Diamagnetism and the Landau bound combined

(a) A particle in the plane has H = Π² + V, where Π = p − A and ħ = 2m = 1. The field curl A is B = 3r/2 + 8, and V = r²/2. Enclose its lowest energy E₀ over all angular momenta.
(b) As in (a), with B = 6r + 8.

Bounds are rounded outwards (lower ones down, upper ones up). Gaps and percentages come from the rounded numbers as printed.

(a) As [Π₁, Π₂] = iB, Π² − B is a square. By the diamagnetic inequality also Π² ≥ div W − W² for any radial field W, with div W = W′ + W/r. Mixing them in shares θ and 1 − θ gives H ≥ U = V + θB + (1 − θ)(div W − W²).

θ = 1 has U = r²/2 + 3r/2 + 8, and so E₀ ≥ 8.

θ = 0 with W = r/2 has
  U = r²/2 + (1 − r²/4) = r²/4 + 1
  U − 1 = r²/4 ≥ 0
so E₀ ≥ 1.

θ = 9/10 with W = 2r + 1 has
  U = r²/2 + (9/10)(3r/2 + 8) + (1/10)(−4r² − 4r + 3 + 1/r) = r²/10 + 19r/20 + 15/2 + 1/(10r)
  r(U − 65/8) = r³/10 + 19r²/20 − 5r/8 + 1/10 = (r − 3/10)²(r/10 + 73/100) + (7/25)(r − 7/20)² ≥ 0
so E₀ ≥ 65/8 = 8.125.

Upper bound. Take A azimuthal, of size r²/2 + 4r. Radial states see the potential r⁴/4 + 4r³ + 33r²/2. The state ψ = e^(−a²r²/2) has ⟨rⁿ⁺²⟩/⟨rⁿ⟩ = (n + 2)/(2a²) and ⟨r⟩ = √π/(2a), and kinetic energy a². So ⟨H⟩ = a² + 1/(2a⁴) + 3√π/a³ + 33/(2a²), which has a minimum near a = 2.13, and a = 13/6 gives E₀ ≤ 169/36 + 648/28561 + 648√π/2197 + 594/169 < 8.755.

So 8.125 ≤ E₀ ≤ 8.755, a gap of 7.3% of ⟨Π²⟩ (8.64). Numerically (uncertified) E₀ ≈ 8.7468. On the same scale the lower bounds 8.000, 1.000 and 8.125 miss it by 8.6%, 90% and 7.2%, and the upper by 0.095%.

(b) θ = 1 has U = r²/2 + 6r + 8, and so E₀ ≥ 8.

θ = 0 with W = r/2 has
  U = r²/2 + (1 − r²/4) = r²/4 + 1
  U − 1 = r²/4 ≥ 0
so E₀ ≥ 1.

θ = 9/10 with W = 2r + 2 has
  U = r²/2 + (9/10)(6r + 8) + (1/10)(−4r² − 8r + 2/r) = r²/10 + 23r/5 + 36/5 + 1/(5r)
  r(U − 91/10) = r³/10 + 23r²/5 − 19r/10 + 1/5 = (361/80)(r − 4/19)² + r³/10 + 7r²/80 ≥ 0
so E₀ ≥ 91/10 = 9.1.

Upper bound. Take A azimuthal, of size 2r² + 4r. Radial states see the potential 4r⁴ + 16r³ + 33r²/2. The state ψ = e^(−a²r²/2) has ⟨rⁿ⁺²⟩/⟨rⁿ⟩ = (n + 2)/(2a²) and ⟨r⟩ = √π/(2a), and kinetic energy a². So ⟨H⟩ = a² + 8/a⁴ + 12√π/a³ + 33/(2a²), which has a minimum near a = 2.39, and a = 7/3 gives E₀ ≤ 49/9 + 648/2401 + 324√π/343 + 297/98 < 10.42.

So 9.10 ≤ E₀ ≤ 10.42, a gap of 13% of ⟨Π²⟩ (10.3). Numerically (uncertified) E₀ ≈ 10.390. On the same scale the lower bounds 8.00, 1.00 and 9.10 miss it by 23%, 91% and 13%, and the upper by 0.29%.